Quenched free energy of a disordered copolymer at an interface

A directed polymer runs through four layers, and at each step stays, with weight x, or moves to an adjacent one. The new monomer gains the weight u in the first two layers or v in the last two. Steps are independently of type A with v = 2 or B with v = 4, with probabilities 4/5 and 1/5, and x = 3 and u = 1 throughout. Bound γ = lim ⟨ln Z⟩/N = −βf per step.

Bounds are rounded outwards (lower ones down, upper ones up), as are the least and greatest ratios below. Gaps come from the printed numbers.

The state is the layer. From the old state (row) to the new (column), the transfer matrices are A = [3 1 0 0; 1 3 2 0; 0 1 6 2; 0 0 2 6] and B = [3 1 0 0; 1 3 4 0; 0 1 12 4; 0 0 4 12].

By Jensen, averaging Z itself bounds γ from above: (4/5)A + (1/5)B = [15 5 0 0; 5 15 12 0; 0 5 36 12; 0 0 12 36]/5 has the characteristic polynomial 25λ⁴ − 510λ³ + 3452λ² − 9180λ + 7920 and top eigenvalue 9.7875, so γ ≤ 2.2812. Multiplying each type's matrix by some c > 0 only adds ⟨ln c⟩ to γ, but can improve this annealed bound (Morita). Annealing shifts the types' frequencies to 0.671 and 0.329, and c = (2, 1) counters that. It gives [27 9 0 0; 9 27 20 0; 0 9 60 20; 0 0 20 60]/5, with eigenvalue 16.3521, and subtracting (4/5) ln 2 leaves γ ≤ 2.2399. Such weights on runs of 2, 3 and 4 steps give 2.2398078, 2.2398078 and 2.2398078. From below, ln Z is convex in the entries' logarithms, so each entry may be replaced by its geometric mean: [3 1 0 0; 1 3 2.2974 0; 0 1 6.8922 2.2974; 0 0 2.2974 6.8922] has eigenvalue 9.3815, and γ ≥ 2.2387.

End the product of matrices with the column e = (1, 1, 4, 3), which doesn't change γ. A step M after the k steps W multiplies Z by a weighted mean of the ratios of WMe's components to We's, whatever came earlier. So the mean logarithms of the least and greatest ratio bound γ.
k = 0: Ae = (4, 12, 31, 26): 4 to 12; Be = (4, 20, 61, 52): 4 to 20. So ln 4 ≤ γ ≤ (4/5) ln 12 + (1/5) ln 20, or 1.386 ≤ γ ≤ 2.588.
k = 1: AAe = (24, 102, 250, 218): 6 to 17/2; ABe = (32, 186, 490, 434): 8 to 217/13; BAe = (24, 164, 488, 436): 6 to 109/13; BBe = (32, 308, 960, 868): 8 to 217/13. So (4/5) ln 6 + (1/5) ln 8 ≤ γ ≤ (16/25) ln(17/2) + (1/5) ln(217/13) + (4/25) ln(109/13), or 1.849 ≤ γ ≤ 2.273.
k = 2: AAAe = (174, 830, 2038, 1808): 29/4 to 904/109; AABe = (282, 1570, 3994, 3584): 47/4 to 16.441; ABAe = (236, 1492, 3964, 3592): 59/8 to 8.277; ABBe = (404, 2876, 7804, 7128): 101/8 to 16.424; BAAe = (174, 1330, 3974, 3616): 29/4 to 904/109; BABe = (282, 2550, 7802, 7168): 47/4 to 16.441; BBAe = (236, 2468, 7764, 7184): 59/8 to 8.277; BBBe = (404, 4796, 15300, 14256): 101/8 to 16.424. The unrounded ratios give 2.083 ≤ γ ≤ 2.252.
k = 3: AAAAe = (1352, 6740, 16674, 14924): 676/87 to 8.255; AAABe = (2416, 12980, 32702, 29492): 1208/87 to 16.312; AABAe = (2200, 12640, 32460, 29480): 7.801 to 8.226; AABBe = (4088, 24640, 63956, 58376): 14.496 to 16.288; ABAAe = (1852, 12112, 32406, 29644): 463/59 to 8.253; ABABe = (3396, 23536, 63698, 58612): 849/59 to 16.318; ABBAe = (3176, 23168, 63420, 58632): 794/101 to 8.226; ABBBe = (6008, 45392, 125108, 116136): 14.871 to 1613/99; BAAAe = (1352, 10816, 32518, 29848): 676/87 to 8.255; BAABe = (2416, 20968, 63834, 58984): 1208/87 to 16.312; BABAe = (2200, 20568, 63428, 58960): 7.801 to 8.226; BABBe = (4088, 40248, 125036, 116752): 14.496 to 16.288; BBAAe = (1852, 20060, 63482, 59288): 463/59 to 8.253; BBABe = (3396, 39140, 124846, 117224): 849/59 to 16.318; BBBAe = (3176, 38696, 124372, 117264): 794/101 to 8.226; BBBBe = (6008, 75992, 245420, 232272): 14.871 to 1613/99. The unrounded ratios give 2.171 ≤ γ ≤ 2.247.

Gaps are relative to the plain annealed bound's excess over the last row's midpoint, 0.0414.
k | sequences | γ ≥ | γ ≤ | gap | time
3 | 16 | 2.171 | 2.247 | 184% | <0.01 s
4 | 32 | 2.206 | 2.244 | 92% | <0.01 s
5 | 64 | 2.222 | 2.242 | 48% | <0.01 s
6 | 128 | 2.230 | 2.241 | 27% | <0.01 s
7 | 256 | 2.2349 | 2.2405 | 14% | <0.01 s
8 | 512 | 2.2371 | 2.2402 | 7.5% | <0.01 s
10 | 2,048 | 2.23900 | 2.23992 | 2.2% | 0.02 s
12 | 8,192 | 2.23956 | 2.23985 | 0.70% | 0.05 s
14 | 32,768 | 2.239732 | 2.239818 | 0.21% | 0.2 s
16 | 131,072 | 2.239784 | 2.239811 | 0.065% | 0.8 s
18 | 524,288 | 2.2398006 | 2.2398088 | 0.020% | 4 s

The periodic chain AABAA = [588 1024 2820 1592; 940 3660 15780 11760; 1176 7548 38940 33784; 656 5628 33520 34104] grows at 2.2396 per step, below γ. Long pure stretches, with eigenvalues 8.2092 and 16.1558, give 2.2407, above γ.